Consistent marginals for a spin-(½, ½, ½, ½, 1) Heisenberg strip with five sites, three squares and one pendant spin per cell

Each cell n ∈ ℤ has spins aₙ, bₙ, cₙ, dₙ and fₙ of lengths ½, ½, ½, ½ and 1 (ħ = 1), and

H = Σₙ [aₙ·bₙ + aₙ·cₙ + aₙ·dₙ + cₙ·aₙ₊₁ + dₙ·aₙ₊₁ + cₙ·fₙ + dₙ·fₙ].

Bound the ground-state energy per cell, e, by requiring a cluster's density matrix to look translation invariant.

Gaps and percentages come from the printed, rounded numbers, unless stated otherwise.

On the consecutive sites f₁, a₂, b₂, c₂, d₂, f₂, a₃ (written f₁…a₃), sharing each term equally among its copies gives

K = a₂·b₂ + a₂·c₂ + a₂·d₂ + c₂·a₃ + d₂·a₃ + c₂·f₂ + d₂·f₂,

whose translates add up to H. The lowest sectors of K begin at −3.5183 for total spin ½ (19 multiplets), −3.5183 for 3/2 (24) and −2.860 for 5/2 (16). The lowest is a root of 64λ³ + 400λ² + 716λ + 355. So e ≥ −3.519 (bounds are verified and rounded outwards). Averaged over translations, the true state has the same reduced density matrix (marginal) on f₁a₂ and f₂a₃, and minimizing ⟨K⟩ under that condition raises the bound to −3.366. To see what matters, each row below requires one more operator to have the same mean on all its copies in the cluster. Each was picked for its gain and simplicity, from up to 13 tried at that step.

operator | copies' means in the previous optimal density matrix | e ≥ | part of the full gain so far
fₙ·aₙ₊₁ | −0.07, 0.50 | −3.366 | 100%

The multipliers of these conditions add terms that cancel between translates. Rounded, they give the certificate

K′ = a₂·b₂ + a₂·c₂ + a₂·d₂ + c₂·a₃ + d₂·a₃ + c₂·f₂ + d₂·f₂ − 0.75 f₁·a₂ + 0.75 f₂·a₃.

The lowest sectors of K′ begin at −3.246 for total spin ½, −3.3731 for 3/2 and −2.752 for 5/2. So e ≥ −3.374. The last row's −3.366 uses the multipliers before rounding, in a separate certificate.

On f₁…b₃, equal shares give −3.468, and equal marginals on f₁a₂b₂ and f₂a₃b₃ give −3.347.

operator | copies' means in the previous optimal density matrix | e ≥ | part of the full gain so far | lost if only this row is dropped (from unrounded values)
fₙ·aₙ₊₁ | 0.00, 0.46 | −3.387 | 67% | 56%
aₙ·bₙ | −0.46, −0.60 | −3.359 | 90% | 24%
fₙ·bₙ₊₁ | −0.58, −0.42 | −3.347 | 100% | 10%

Rounded, the multipliers of these conditions give

K″ = 0.8 a₂·b₂ + 0.2 a₃·b₃ + a₂·c₂ + a₂·d₂ + c₂·a₃ + d₂·a₃ + c₂·f₂ + d₂·f₂ − 0.9 f₁·a₂ + 0.9 f₂·a₃ − 0.1 f₁·b₂ + 0.1 f₂·b₃.

The lowest sectors of K″ begin at −3.309 for total spin 0, −3.355 for 1 and −3.174 for 2. So e ≥ −3.355. The last row's −3.347 uses the multipliers before rounding, in a separate certificate.

Matrix-product states of bond dimension χ give e ≤ −2.970 (χ = 2), −3.215 (χ = 4), −3.268 (χ = 8) and −3.273 (χ = 16 to 32). The best product state found has −2.250, so the correlation energy is about 1.023. The table's three lower bounds impose no condition, equal means for the terms of H, and equal marginals. The gap from the third to −3.273 is given relative to the correlation energy.

best cluster tried of each length | states | no condition | terms of H | marginals | gap | time
a₁…a₂ | 96 | −3.519 | −3.519 | −3.519 | 24% | 0.1 s
f₁…a₃ | 288 | −3.519 | −3.519 | −3.366 | 9.1% | 0.2 s
f₁…b₃ | 576 | −3.468 | −3.468 | −3.347 | 7.2% | 0.3 s
a₁…d₂ | 768 | −3.415 | −3.348 | −3.332 | 5.8% | 0.3 s
a₁…f₂ | 2304 | −3.469 | −3.342 | −3.322 | 4.8% | 1 s
b₁…b₃ | 4608 | −3.469 | −3.342 | −3.299 | 2.5% | 5 s

Hence −3.299 ≤ e ≤ −3.273. The lower bound comes from the marginals on b₁…b₃, by a separate certificate that is not printed. On b₁…b₃, operators outside H close 62% of the gap left at −3.342.

uncertified mean | optimum on 7 spins | on 11 | trial state
aₙ·bₙ | −0.520 | −0.511 | −0.531
aₙ·cₙ | −0.271 | −0.262 | −0.242
aₙ·dₙ | −0.271 | −0.262 | −0.242
cₙ·aₙ₊₁ | −0.365 | −0.259 | −0.242
dₙ·aₙ₊₁ | −0.365 | −0.259 | −0.242
cₙ·fₙ | −0.787 | −0.872 | −0.886
dₙ·fₙ | −0.787 | −0.872 | −0.886
fₙ·aₙ₊₁ | 0.414 | 0.404 | 0.382